Critical couplings of two, three and many bosons with the attraction e^(−r) + r²e^(−4r)

In the 3D continuum (ħ = 1), N bosons have H = Σ pᵢ²/2 − gΣ v(rᵢⱼ), with v = e^(−r) + r²e^(−4r). Let g(N) be the infimum of the g at which H takes negative values. Bound g(3), and compare with g(2).

Final and intermediate bounds are rounded outwards (lower ones down, upper ones up), with the terms of ⟨v⟩ rounded down and the closing ranges of g inwards. Gaps come from the printed bounds.

1. Reduction to a pair. Since Σ pᵢ² ≥ Σ (pᵢ − pⱼ)²/N, H is at least 2/N of a sum of two-body Hamiltonians with coupling Ng/2. So g(N) ≥ 2g(2)/N. As v ≥ 0, by Birman and Schwinger 1/g(2) is the largest eigenvalue of the s-wave kernel K = √v(r)·min(r, r′)·√v(r′) on r > 0. No eigenvalue is negative, so the largest lies between tr K²/tr K and √(tr K²) ≤ tr K.

2. The trace. tr K = ∫rv dr = 1 + 3/128 = 131/128, so g(2) ≥ 0.9770 and g(3) ≥ 2·0.9770/3 = 977/1500 ≥ 0.651.

3. The trace of the square. tr K² = 2∫vI dr, where I = ∫₀ʳ s²v ds = 259/128 − (2 + 2r + r²)e^(−r) − (3/128 + 3r/32 + 3r²/16 + r³/4 + r⁴/4)e^(−4r). Collecting equal exponents, tr K² = 2(259/128 − 7/4 + 259/4096 − 0.0746375 − 297/524288) ≈ 0.52293. So 1.382 ≤ 1/√(tr K²) ≤ g(2) ≤ tr K/tr K² ≤ 1.958, and g(3) ≥ 2·1.382/3 = 691/750 ≥ 0.921.

4. Three bosons. In exp(−0.2(r₁₂ + r₁₃ + r₂₃)), integrating out the third particle gives r₁₂ the density (64r²/875 + 128r³/4375 + 256r⁴/65625)e^(−0.8r), so ⟨v⟩ ≥ 0.025083 + 0.016722 + 0.004954 + 0.000688 + 0.000287 + 0.000047 = 0.047781. By parts, the kinetic energy for each pair is 0.2⟨1/r⟩ = 2/35, and ⟨H⟩ < 0 once g⟨v⟩ exceeds it. So g(3) ≤ (2/35)/0.047781 ≤ 1.196.

5. Many bosons. With all in e^(−r/2), r₁₂ has the density (r²/16 + r³/16 + r⁴/48)e^(−r), so ⟨v⟩ ≥ 0.015625 + 0.023437 + 0.015625 + 0.00048 + 0.00048 + 0.000192 = 0.055839. The relative kinetic energy is (1/8)(N − 1), against gN(N − 1)⟨v⟩/2. So N·g(N) ≤ (1/4)/0.055839 ≤ 4.478, while step 1 gives N·g(N) ≥ 2.764.

Result: 0.921 ≤ g(3) ≤ 1.196. Relative to the lower bound on g(2), 1.382, the gaps are 39.4% (trace) and 19.9% (trace of the square). For 1.196 < g < 1.382, three bind and two don't. For 0.896 < g < 0.921, five have negative energy and three don't. Numerically g(2) ≈ 1.414 (uncertified).

Second case. N bosons have H = Σ pᵢ²/2 − gΣ v(rᵢⱼ), with v = e^(−r) + 8r²e^(−4r).

1. Reduction to a pair. As in the last case.

2. The trace. tr K = ∫rv dr = 1 + 3/16 = 19/16, so g(2) ≥ 0.8421 and g(3) ≥ 2·0.8421/3 ≥ 0.561.

3. The trace of the square. tr K² = 2∫vI dr, where I = ∫₀ʳ s²v ds = 35/16 − (2 + 2r + r²)e^(−r) − (3/16 + 3r/4 + 3r²/2 + 2r³ + 2r⁴)e^(−4r). Collecting equal exponents, tr K² = 2(35/16 − 7/4 + 35/64 − 0.5971 − 297/8192) ≈ 0.70204. So 1.193 ≤ 1/√(tr K²) ≤ g(2) ≤ tr K/tr K² ≤ 1.692, and g(3) ≥ 2·1.193/3 = 1193/1500 ≥ 0.795.

4. Three bosons. In exp(−0.2(r₁₂ + r₁₃ + r₂₃)), integrating out the third particle gives r₁₂ the density (64r²/875 + 128r³/4375 + 256r⁴/65625)e^(−0.8r), so ⟨v⟩ ≥ 0.025083 + 0.016722 + 0.004954 + 0.005511 + 0.002296 + 0.000382 = 0.054948. By parts, the kinetic energy for each pair is 0.2⟨1/r⟩ = 2/35, and ⟨H⟩ < 0 once g⟨v⟩ exceeds it. So g(3) ≤ (2/35)/0.054948 ≤ 1.040.

5. Many bosons. With all in e^(−0.6r), r₁₂ has the density (0.108r² + 0.1296r³ + 0.05184r⁴)e^(−1.2r), so ⟨v⟩ ≥ 0.020285 + 0.033194 + 0.024141 + 0.005453 + 0.006292 + 0.002904 = 0.092269. The relative kinetic energy is 0.18(N − 1), against gN(N − 1)⟨v⟩/2. So N·g(N) ≤ 0.36/0.092269 ≤ 3.902, while step 1 gives N·g(N) ≥ 2.386.

Result: 0.795 ≤ g(3) ≤ 1.040. Relative to the lower bound on g(2), 1.193, the gaps are 40.2% (trace) and 20.5% (trace of the square). For 1.040 < g < 1.193, three bind and two don't. For 0.781 < g < 0.795, five have negative energy and three don't. Numerically g(2) ≈ 1.221 (uncertified).

Third case. N bosons have H = Σ pᵢ²/2 − gΣ v(rᵢⱼ), with v = e^(−r) + 48r²e^(−4r).

1. Reduction to a pair. As in the last case.

2. The trace. tr K = ∫rv dr = 1 + 9/8 = 17/8, so g(2) ≥ 0.4705 and g(3) ≥ 2·0.4705/3 = 941/3000 ≥ 0.3136.

3. The trace of the square. tr K² = 2∫vI dr, where I = ∫₀ʳ s²v ds = 25/8 − (2 + 2r + r²)e^(−r) − (9/8 + 9r/2 + 9r² + 12r³ + 12r⁴)e^(−4r). Collecting equal exponents, tr K² = 2(25/8 − 7/4 + 75/16 − 3.5826 − 2673/2048) ≈ 2.3494. So 0.6524 ≤ 1/√(tr K²) ≤ g(2) ≤ tr K/tr K² ≤ 0.9045, and g(3) ≥ 2·0.6524/3 = 1631/3750 ≥ 0.4349.

4. Three bosons. In exp(−0.3(r₁₂ + r₁₃ + r₂₃)), integrating out the third particle gives r₁₂ the density (216r²/875 + 648r³/4375 + 648r⁴/21875)e^(−1.2r), so ⟨v⟩ ≥ 0.04636 + 0.03793 + 0.01379 + 0.07479 + 0.04315 + 0.00995 = 0.22597. By parts, the kinetic energy for each pair is 0.3⟨1/r⟩ = 9/70, and ⟨H⟩ < 0 once g⟨v⟩ exceeds it. So g(3) ≤ (9/70)/0.22597 ≤ 0.5690.

5. Many bosons. With all in e^(−3r/4), r₁₂ has the density (27r²/128 + 81r³/256 + 81r⁴/512)e^(−3r/2), so ⟨v⟩ ≥ 0.027 + 0.0486 + 0.03888 + 0.04828 + 0.06584 + 0.03591 = 0.26451. The relative kinetic energy is (9/32)(N − 1), against gN(N − 1)⟨v⟩/2. So N·g(N) ≤ (9/16)/0.26451 ≤ 2.127, while step 1 gives N·g(N) ≥ 1.3048.

Result: 0.4349 ≤ g(3) ≤ 0.5690. Relative to the lower bound on g(2), 0.6524, the gaps are 39.1% (trace) and 20.6% (trace of the square). For 0.5690 < g < 0.6524, three bind and two don't. For 0.4254 < g < 0.4349, five have negative energy and three don't. Numerically g(2) ≈ 0.6650 (uncertified).